Casimir bounds for Fe₈ as an 8-site fragment of the face-centred cubic lattice

All 8 sites are Fe³⁺ (s = 5/2). H = Σ J Sᵢ·Sⱼ over 10 bonds (model values, cm⁻¹):
J = 10 on 1–2, 1–3, 2–5, 2–6, 3–4, 3–5, 4–5, 4–7, 5–6, 6–8
Bound E₀, the lowest of its 1,679,616 energies, by splitting H into solvable pieces.

Bounds, including those in the coupled state's steps, are rounded outwards (lower ones down, upper ones up). Gaps, the slack and its shares come from the printed numbers.

If H is a sum of pieces, E₀ is at least the sum of their lowest eigenvalues. S(A) sums the spins on the sites A, so S(A)² = Σ s(s+1) + 2Σ Sᵢ·Sⱼ. Two such spins of sizes a and b, coupled to c (written a ⊗ b → c), have S(A)·S(B) = [c(c+1) − a(a+1) − b(b+1)]/2. Images are under (2 3)(4 6)(7 8).

Minimizing each bond, E₀ ≥ −10×10×(5/2)×(5/2 + 1) = −875. That would need S₅·S(2,3,4,6) = −4×8.75 = −35, below its minimum −27.5.

A star is a site with some of its neighbours. A linear program shares the couplings among stars:
  10 S₂·S(1,5,6) ≥ −10×(5/2)×(15/2 + 1) = −212.5; likewise S₃·S(1,4,5)
  10 S₄·S(5,7) ≥ −10×(5/2)×(5 + 1) = −150; likewise S₆·S(5,8)
So E₀ ≥ −2×212.5 − 2×150 = −725. No weights do better: ⟨Sᵢ·Sⱼ⟩ = −7.5 on 1–2, 1–3, 2–5, 3–5; −6.25 on 2–6, 3–4, 4–5, 5–6; −8.75 on 4–7, 6–8 obeys all such inequalities at this energy. But it makes S(2,5,6)² = 26.25 + 2×(−7.5 − 2×6.25) = −13.75, below its minimum 0.75.

Adding triangles:
  10 S₁·S(2,3) ≥ −10×(5/2)×(5 + 1) = −150
  5 S(2,5,6)² ≥ 5×(1/2)×(3/2) = 3.75; likewise S(3,4,5)²
  10 S₄·S₇ ≥ −10×(5/2)×(5/2 + 1) = −87.5; likewise S₆·S₈
Subtract the squares' s(s+1) terms, 30×8.75 = 262.5. So E₀ ≥ −150 + 2×3.75 − 2×87.5 − 262.5 = −580. Bicliques such as S(1,5)·S(2,3) gain nothing.

S(A)², S(B)² and S(A)·S(B) commute, so mixed pieces are solvable too, bonded or not:
  10 S₄·S(3,5,7) + 2.5 S(3,5,7)² is least at 5/2 ⊗ 9/2 → 2: 10×(−13.75) + 2.5×24.75 = −75.625 [2 images]
  10 S₁·S(2,3) ≥ −10×(5/2)×(5 + 1) = −150
  −5 S₇·S(3,5) + 2.5 S(3,5)² is least at 5/2 ⊗ 2 → 9/2: −5×5 + 2.5×6 = −10 [2 images]
Pairs in several pieces get their full J: 2×5 = 10 on 2–5; 5 − 5 = 0 on 2–8, 5–7 (and pairs equivalent by symmetry). Subtract the squares' s(s+1) terms, 25×8.75 = 218.75. So E₀ ≥ −2×75.625 − 150 − 2×10 − 218.75 = −540.

Any state's mean energy bounds E₀ from above. A collinear state with 2, 3, 4, 6 down frustrates 2–6, 3–4 and gives −8×62.5 + 2×62.5 = −375. In a coupled state Sᵢ acts as gᵢS(A) (projection theorem), with g = 1 at first. Joining A to B adds the energy K times the product S(A)·S(B), where K = Σ J gᵢgⱼ over the bonds between them:
  Align S(2,3) to 5: g = 1/2.
  S₁ with S(2,3), 5/2 ⊗ 5 → 5/2: product (8.75 − 8.75 − 30)/2 = −15, K = 2×10×(1/2) = 10, energy −150; g scales by (8.75 − 15)/8.75 = −5/7 and 12/7.
  S(1,2,3) with S₅, 5/2 ⊗ 5/2 → 2: product (6 − 8.75 − 8.75)/2 = −5.75, K = 2×10×(6/7) = 120/7, energy −690/7; g scales by 1/2 and 1/2.
  S(1,2,3,5) with S₈, 2 ⊗ 5/2 → 9/2: product (24.75 − 6 − 8.75)/2 = 5, K = 0, energy 0; g scales by (6 + 5)/24.75 = 4/9 and 5/9.
  S(1,2,3,5,8) with S₆, 9/2 ⊗ 5/2 → 2: product (6 − 24.75 − 8.75)/2 = −13.75, K = 10×(4/21) + 10×(2/9) + 10×(5/9) = 610/63, energy < −133.134; g scales by (24.75 − 13.75)/6 = 11/6 and −5/6.
  S(1,2,3,5,6,8) with S₇, 2 ⊗ 5/2 → 9/2: product (24.75 − 6 − 8.75)/2 = 5, K = 0, energy 0; g scales by (6 + 5)/24.75 = 4/9 and 5/9.
  S(1,2,3,5,6,7,8) with S₄, 9/2 ⊗ 5/2 → 2: product (6 − 24.75 − 8.75)/2 = −13.75, K = 10×(88/567) + 10×(44/243) + 10×(5/9) > 8.91828, energy < −122.626.
So E₀ ≤ −150 − 690/7 − 133.134 − 122.626 < −504.33, with S = 2.

method | certified E₀ | relative gap to −518.73
10 bonds | ≥ −875.00 | 69%
+ 28 stars | ≥ −725.00 | 40%
+ 2 triangles | ≥ −580.00 | 12%
+ 1 biclique | ≥ −580.00 | 12%
5 pieces as above | ≥ −540.00 | 4.1%
SDP, ⟨O†O⟩ ≥ 0 for O linear in the spins (16 moments, <0.1 s) | ≥ −612.51 | 18%
SDP, O quadratic (230 moments, 0.1 s) | ≥ −524.95 | 1.2%
collinear | ≤ −375.00 | 28%
coupled | ≤ −504.33 | 2.8%
matrix-product state (80 multiplets kept, S = 2, 1 s) | ≤ −518.73 | 0

Uncertified ⟨Sᵢ·Sⱼ⟩, averaged over images, in the matrix-product state (coupled state in brackets): −7.32 (−7.50) on 1–2, −4.74 (−4.93) on 2–5, −3.00 (−2.38) on 2–6, −3.02 (−2.77) on 4–5, −7.85 (−7.64) on 4–7. The last split's slack, −518.73 + 540 = 21.27, divides among its pieces by how far their means in that state (from unrounded correlations) exceed their minima:
piece | mean | minimum | share with images
10 S₄·S(3,5,7) + 2.5 S(3,5,7)² | −71.13 | −75.625 | 42%
−5 S₇·S(3,5) + 2.5 S(3,5)² | −5.63 | −10 | 41%
10 S₁·S(2,3) | −146.5 | −150 | 16%
Rounding makes the shares total 99%.